Seven quantum particles joined as a network of 9 bonds: bounds from springs

Seven distinguishable particles of mass 1 move in the two-dimensional continuum at zero total momentum. They are bonded along 15, 16, 17, 23, 24, 25, 34, 35, 56, and H = Σpᵢ²/2mᵢ + Σ_bonds v(r), with ħ = 1. Bound the ground-state energy E for v = −1/r and v = r.

Bounds are rounded outwards (lower ones down, upper ones up), and the constants in their formulas in the safe direction; error margins can move even an exact value by one in its last digit. Percentages come from the printed numbers.

If the kinetic energy is at least Σap², with each p conjugate to its bond, then E is at least the sum of the lowest levels e(a) of ap² + v. The naive split divides each particle's 1/2m equally among its bonds. Any springs kr²/2 on the bonds give a split that wastes nothing: if their ground state has ⟨r²⟩ = D on a bond, then a = kD²/2 and p = Σₗ⟨rₗ·r⟩pₗ/⟨r²⟩ (optimized Hall–Post). In the tables D, a and e are rounded down in turn, and sums count each bond of a row. For k = 1 the normal modes' z = ω² solve (z − 3)(z − 4)(z⁴ − 11z³ + 38z² − 44z + 14) = 0, and are 0.514, 1.34, 3, 3.84, 4, 5.31, so Σω = ΣD ≈ 9.87.
bonds | naive a | D | a
15 | 1/6 + 1/8 = 7/24 | 1.051768 | 0.553107
16 | 1/6 + 1/4 = 5/12 | 1.121485 | 0.628864
17 | 1/6 + 1/2 = 2/3 | 1.326209 | 0.879415
23 | 1/6 + 1/6 = 1/3 | 0.999999 | 0.499999
24, 34 | 1/6 + 1/4 = 5/12 | 1.100688 | 0.605757
25, 35 | 1/6 + 1/8 = 7/24 | 1.037247 | 0.537940
56 | 1/8 + 1/4 = 3/8 | 1.093351 | 0.597708

For v = −1/r, scaling gives e(a) = −1/a. The best springs obey k ∝ 1/D^(3/2), solved by iteration (0.05 s) and rounded.
bond | naive e | e at k = 1 | tuned k | D | a | e
15 | −3.429 | −1.808 | 0.77 | 1.2317 | 0.5840 | −1.713
16 | −2.400 | −1.591 | 0.66 | 1.3677 | 0.6172 | −1.621
17 | −1.500 | −1.138 | 0.28 | 2.4208 | 0.8204 | −1.219
23 | −3.000 | −2.001 | 1 | 1.0355 | 0.5361 | −1.866
24 (×2) | −2.400 | −1.651 | 0.79 | 1.2145 | 0.5826 | −1.717
25 (×2) | −3.429 | −1.859 | 0.94 | 1.0809 | 0.5491 | −1.822
56 | −2.667 | −1.674 | 0.73 | 1.2774 | 0.5955 | −1.680
Summing over bonds gives E ≥ −24.654 (naive), −15.232 (k = 1) and −15.177 (tuned k). Parabolas α + 0.806 kr²/2 that touch v lie above it, so envelope theory gives Σα + Σω ≤ −11.376 + 8.449 × √0.806, and E ≤ −3.790. A Gaussian with variances sD has ⟨H⟩ ≤ 2.1121/s − 10.032/√s, so E ≤ −11.912 at s = 0.177. Write it as exp(−ρ²/4s). Any function of this hyperradius ρ sees at most −0.70404∇² − 32.525/ρ in 12 dimensions, the operator that reproduces those terms, so E ≤ −12.418.
Thus −15.177 ≤ E ≤ −12.418. Relative to the best upper bound, the three splits fall short by 99%, 23% and 22%, and the envelope misses by 69%. Tuning the springs closes 2% of the gap left at k = 1.

For v = r, scaling gives e(a) ≥ 1.73721 a^(1/3). The best springs obey k ∝ 1/√D, solved by iteration (0.06 s) and rounded.
bond | naive e | e at k = 1 | tuned k | D | a | e
15 | 1.152 | 1.42600 | 0.97 | 1.075800 | 0.561312 | 1.43302
16 | 1.297 | 1.48834 | 0.93 | 1.159026 | 0.624653 | 1.48501
17 | 1.517 | 1.66437 | 0.84 | 1.440975 | 0.872091 | 1.65973
23 | 1.204 | 1.37882 | 1 | 1.008866 | 0.508905 | 1.38696
24 (×2) | 1.297 | 1.46989 | 0.95 | 1.124744 | 0.600898 | 1.46595
25 (×2) | 1.152 | 1.41285 | 0.98 | 1.048554 | 0.538738 | 1.41355
56 | 1.252 | 1.46335 | 0.95 | 1.121354 | 0.597281 | 1.46300
Summing over bonds gives E ≥ 11.320 (naive), 13.18636 (k = 1) and 13.18672 (tuned k). Parabolas α + 0.993 kr²/2 that touch v lie above it, so envelope theory gives Σα + Σω ≤ 4.782 + 9.599 × √0.993, and E ≤ 14.348. A Gaussian with variances sD has ⟨H⟩ ≤ 2.3996/s + 11.965 √s, so E ≤ 13.236 at s = 0.544. Functions of its hyperradius see at most −0.79987∇² + 3.5267 ρ in 12 dimensions, so E ≤ 13.225.
Thus 13.18672 ≤ E ≤ 13.225. Relative to the best upper bound, the three splits fall short by 14%, 0.29% and 0.29%, and the envelope misses by 8.5%. Tuning the springs closes under 1% of the gap left at k = 1.